Cutting a C₁₂H₆ dianion with four pentagons into fragments: lower bounds in the Hubbard model

The neutral parent is C₁₂H₆, with the SMILES C1=CC2=C3C4=C(C=CC4=C2)C=C13. Its 12 carbons, numbered in that order, have one π orbital each, and the 15 bonds are 1–2–…–10, 11–12, 1–12, 3–10, 4–12, 5–9 and 6–11. The Hamiltonian is H = −t Σ hᵢⱼ + U Σ nᵢ↑nᵢ↓, where hᵢⱼ = Σσ (c†ᵢσ cⱼσ + h.c.) hops along a bond. Here t = 1 and U = 12, so energies are in units of t.

We bound E₀, the lowest energy of this finite lattice model with 14 π electrons, using interacting pieces of at most six atoms.

Bounds are rounded outwards (lower ones down, upper ones up, after a tiny safety margin that can shift even round values). Gaps and percentages come from the printed numbers.

From above, the best determinant found, with Sᶻ = 2, gives 19.101 and a Lanczos vector of spin 0 over 627,264 determinants gives E₀ ≤ 16.748, with a hopping energy of −9.66. For a lower bound, put xᵢ = nᵢ − 1 and qᵢ = xᵢ²/2. Since Σxᵢ = 2, the on-site terms equal 12Σqᵢ + 12, and any multiple μ(Σxᵢ − 2) can be subtracted. If H is cut into pieces, E₀ is at least the sum of their lowest eigenvalues, each taken over all electron numbers N and spins S (Anderson's bound).

Start with the pentagons. Each term is shared equally among those of the four pieces that contain it. Here μ = 3.6, which leaves a constant of 19.2. Like pieces share a row.

piece | how many | N, S | energy ≥
−(h₁₂ + h₁,₁₂ + h₂₃) − 0.5(h₃₄ + h₄,₁₂) + 12(q₁ + q₂) + 6(q₃ + q₁₂) + 4q₄ − 3.6(x₁ + x₂) − 1.8(x₃ + x₁₂) − 1.2x₄ | 2 | 5, 1/2 | −1.116
−0.5(h₃₄ + h₄₅ + h₅₉) − (h₃,₁₀ + h₉,₁₀) + 6(q₃ + q₉) + 4(q₄ + q₅) + 12q₁₀ − 1.8(x₃ + x₉) − 1.2(x₄ + x₅) − 3.6x₁₀ | 2 | 6, 0 | −1.050

So E₀ ≥ 19.2 − 2×1.116 − 2×1.050 = 14.868. The pieces' ground states disagree: ⟨h₃₄⟩ is 0.29 in {1, 2, 3, 4, 12} but 0.84 in {3, 4, 5, 9, 10} (the symmetry-averaged trial state has 0.69), and ⟨q₄⟩ is 0.015 in {1, 2, 3, 4, 12} but 0.154 in {4, 5, 6, 11, 12} (the trial state has 0.133). Moving a little of a term to the piece where it contributes the higher energy raises the sum.

The next table tunes the shares, then adds a free-electron piece that spans the whole graph (its minimum is −Σ|one-electron levels|), and then lets overlapping pieces trade terms Sᵢ·Sⱼ, xᵢxⱼ and longer hops that cancel in the sum. Each entry has its own tuned μ.

pieces | how many | atoms in each | equal | tuned | free piece | trades | gap/hopping energy | seconds
bonds | 15 | 2 | 11.43 | 11.58 | 11.93 | 11.93 | 50% | 0.6
stars (an atom and its neighbours) | 12 | 3–4 | 14.45 | 15.31 | 15.31 | 15.33 | 15% | 1.4
connected triples | 24 | 3 | 13.59 | 14.08 | 14.08 | 14.21 | 26% | 2.0
pentagons | 4 | 5 | 15.03 | 15.04 | 15.04 | 15.05 | 18% | 1.6
connected sets of four | 44 | 4 | 14.10 | 15.41 | 15.41 | 15.52 | 13% | 9.1
bonds with all their neighbours | 15 | 4–6 | 14.74 | 15.81 | 15.81 | 16.00 | 7.7% | 21

For the bonds with all their neighbours, the three steps remove 53%, 0% and 9% of the equal shares' gap. The stars end above the pentagons, although the latter have up to five atoms.

Here is a whole certificate on the bonds with all their neighbours, with the shares from the column “tuned” rounded. Here μ = 4.35, which leaves a constant of 20.7. Copies are images under the symmetries of H. A piece's slack is its mean in the symmetry-averaged trial state less its bound.

piece | copies | N, S | energy ≥ | slack
−0.5h₁₂ − 0.69h₂₃ − 0.3h₃₄ − 0.52h₃,₁₀ + 3.5q₁ + 7.08q₂ + 6.16q₃ + 0.91q₄ + 3.09q₁₀ − 1.39x₁ − 2.48x₂ − 2.17x₃ − 0.24x₄ − 1.055x₁₀ | 4 | 5, 1/2 | −0.605 | 0.121
0.05(q₁ + q₂) + 0.01(q₃ + q₁₂) − 0.02(x₁ + x₂) | 2 | 4, several spins | −0.001 | 0.006
−0.26h₁,₁₂ − 0.18h₃₄ − 0.23h₄₅ − 0.45h₄,₁₂ − 0.34h₁₁,₁₂ + 1.16q₁ + 0.44q₃ + 3.77q₄ + 0.91q₅ + 2.01q₁₁ + 4.3q₁₂ − 0.4x₁ − 0.15x₃ − 1.43x₄ − 0.35x₅ − 0.79x₁₁ − 1.63x₁₂ | 4 | 7, 1/2 | −0.527 | 0.095
−0.05h₁,₁₂ − 0.04(h₄,₁₂ + h₆,₁₁) − 0.1h₁₁,₁₂ + 0.21q₁ + 0.13q₄ + 0.19q₆ + 0.9q₁₁ + 0.83q₁₂ − 0.06x₁ − 0.04x₄ − 0.07x₆ − 0.33x₁₁ − 0.3x₁₂ | 4 | 5, 1/2 | −0.072 | 0.018
−0.03(h₃₄ + h₄,₁₂ + h₅₆ + h₅₉) − 0.08h₄₅ + 0.07(q₃ + q₆ + q₉ + q₁₂) + 0.56(q₄ + q₅) − 0.03(x₃ + x₆ + x₉ + x₁₂) − 0.23(x₄ + x₅) | 1 | 8, 0 | −0.104 | 0.022

So E₀ ≥ 20.7 − 4×0.605 − 2×0.001 − 4×0.527 − 4×0.072 − 0.104 = 15.778. The slacks of all copies add up to 0.970, which is this certificate's gap, and 50% of that lies in the piece on {1, 2, 3, 4, 10} and its images. The best entry in the table of all the cuts gives 16.00 ≤ E₀ ≤ 16.748.